When does the tail 1/r⁸ + 1/r¹⁰ outside a hard core first bind in two dimensions, |m| = 1? Pointwise and averaged bounds

Take H = −∇² − g v(r) (ħ = 1, mass ½) in the continuum in two dimensions, with v(r) = 1/r⁸ + 1/r¹⁰ outside a hard core at r = 1, where the wavefunction vanishes. Bound states with |m| = 1 appear at g = g₁, g₂, …. Write the radial function at zero energy as f/r, and bound g₁ by iterating from f₀ = 1 − 1/r. Compare the start 1 − 1/r⁴, and the case of |m| = 2.

Bounds are rounded outwards (lower ones down, upper ones up), and Temple's parameter ρ is rounded down. Errors and gaps come from the printed numbers.

Let h = Gf be the bounded solution of −h″ + h′/r = v f with h(1) = 0. G has a positive kernel and eigenvalues 1/gⱼ, so g₁ lies between the extremes of f/Gf for any positive f (Collatz–Wielandt). Put fₙ₊₁ = Gfₙ.

v f₀ = 1/r⁸ − 1/r⁹ + 1/r¹⁰ − 1/r¹¹
f₁ = 17/2310 − 1/(48r⁶) + 1/(63r⁷) − 1/(80r⁸) + 1/(99r⁹)
f₀/f₁ has an interior minimum just above 41.3 at r ≈ 1.08, and has its maximum 1/(17/2310) = 2310/17 ≈ 135.88 at r = ∞. Then f₂, f₃ and f₄ are found in the same way, but not written out.

G is symmetric, so aᵢ₊ⱼ = ∫₁^∞ v fᵢ fⱼ dr/r depends only on i + j, and each aₖ/aₖ₊₁ is a Rayleigh quotient above g₁.
a₀ = 1/8 − 2/9 + 1/5 − 2/11 + 1/12 = 17/3960 ≈ 0.004292929
a₁ = 522457/5909349600 ≈ 0.00008841193, a₀/a₁ = 25368420/522457 ≈ 48.55600
a₂ ≈ 1.8616846×10⁻⁶, a₁/a₂ ≈ 47.49028
a₃ ≈ 3.9361403×10⁻⁸, a₂/a₃ ≈ 47.29721
a₄ ≈ 8.3292618×10⁻¹⁰, a₃/a₄ ≈ 47.25677

Temple's inequality needs a number ρ ≤ g₂. Here Tr G = ∫₁^∞ r v (1 − 1/r²) dr/2 = 1/30 ≈ 0.033333, so g₁ ≤ a₁/a₂ ≤ 47.5 gives g₂ ≥ 1/(1/30 − 1/47.5) ≥ 81.4. With ρ = 81.4, g₁ ≥ (ρaₖ₊₁ − aₖ)/(ρaₖ₊₂ − aₖ₊₁) if the numerator is positive, and k = 0 gives about 0.00290380/0.0000631292. The row for fₙ gives the extremes of fₙ₋₁/fₙ, and then Temple's lower and Rayleigh's upper bound from the unrounded moments up to a₂ₙ, each pair with its relative gap.

iterate | least ratio | greatest | gap/g₁ | Temple | Rayleigh | gap/g₁
f₁ | 41.3 | 135.9 | 200% | 45.9 | 47.50 | 3.4%
f₂ | 45.2 | 51.3 | 13% | 47.200 | 47.257 | 0.12%
f₃ | 46.69 | 47.93 | 2.6% | 47.2430 | 47.24581 | 0.0059%
f₄ | 47.10 | 47.39 | 0.61% | 47.24508 | 47.245235 | 0.00033%

A validated node count gives 47.2452029 < g₁ < 47.2452030, and g₂ ≈ 205.5. Measured from the middle of that interval, the last step divided the least ratio's error by 3.8 and Rayleigh's by 19. Knowing g₂ ≥ 205 would raise Temple's bound at f₂ to 47.24465, and cut its error from 0.096% to 0.0012%.

Starting instead from f₀ = 1 − 1/r⁴:
v f₀ = 1/r⁸ + 1/r¹⁰ − 1/r¹² − 1/r¹⁴
f₁ = 2/105 − 1/(48r⁶) − 1/(80r⁸) + 1/(120r¹⁰) + 1/(168r¹²)
f₀/f₁ has an interior minimum just above 46.1 at r ≈ 1.3, and has its maximum, from the slopes, 4/(59/840) = 3360/59 ≈ 56.949 at r = 1.
v f₁ = 2/(105r⁸) + 2/(105r¹⁰) − 1/(48r¹⁴) − 1/(30r¹⁶) − 1/(240r¹⁸) + 1/(70r²⁰) + 1/(168r²²)
f₂ = 10667/26611200 − 1/(2520r⁶) − 1/(4200r⁸) + 1/(8064r¹²) + 1/(6720r¹⁴) + 1/(69120r¹⁶) − 1/(25200r¹⁸) − 1/(73920r²⁰)
f₁/f₂ has an interior minimum just above 47.12 at r ≈ 1.3, and has its maximum, from the slopes, (59/840)/(2441/1663200) = 116820/2441 ≈ 47.857 at r = 1.
a₀ = 1/8 + 1/10 − 1/6 − 1/7 + 1/16 + 1/18 = 169/5040 ≈ 0.03353175
a₁ = 107323/151351200 ≈ 0.0007090991, a₀/a₁ = 5075070/107323 ≈ 47.28781
a₂ ≈ 0.000015007546, a₁/a₂ ≈ 47.24950
So a₁/a₂ gives g₁ ≤ 47.2496, an error of 0.0093% instead of 0.54%, and f₁/f₂ lies between 47.12 and 47.86, a gap of 1.6% instead of 13%.

For |m| = 2, the radial function is f/r², −h″ + 3h′/r = v f with h(1) = 0, and aᵢ₊ⱼ = ∫₁^∞ v fᵢ fⱼ dr/r³. From f₀ = 1 − 1/r:
v f₀ = 1/r⁸ − 1/r⁹ + 1/r¹⁰ − 1/r¹¹
f₁ = 7999/1441440 − 1/(60r⁶) + 1/(77r⁷) − 1/(96r⁸) + 1/(117r⁹)
f₀/f₁ has an interior minimum just above 57.7 at r ≈ 1.1, and has its maximum 1/(7999/1441440) = 1441440/7999 ≈ 180.20 at r = ∞. Then f₂ is found in the same way, but not written out.
a₀ = 1/10 − 2/11 + 1/6 − 2/13 + 1/14 = 73/30030 ≈ 0.002430902
a₁ ≈ 0.000038363386, a₀/a₁ ≈ 63.36517
a₂ ≈ 6.1240583×10⁻⁷, a₁/a₂ ≈ 62.64373
a₃ ≈ 9.7985337×10⁻⁹, a₂/a₃ ≈ 62.49974
a₄ ≈ 1.5686077×10⁻¹⁰, a₃/a₄ ≈ 62.46644
Tr G = 13/480 ≈ 0.027083 and g₁ ≤ a₁/a₂ ≤ 62.65 allow ρ = 89.9. Temple's quotient at f₂ is about (2.68482×10⁻⁷)/(4.30325×10⁻⁹), so the moments give 62.390 ≤ g₁ ≤ 62.467, while f₁/f₂ lies between 60.8 and 68.0. These gaps are 0.12% and 12% of the node count's g₁ ≈ 62.46.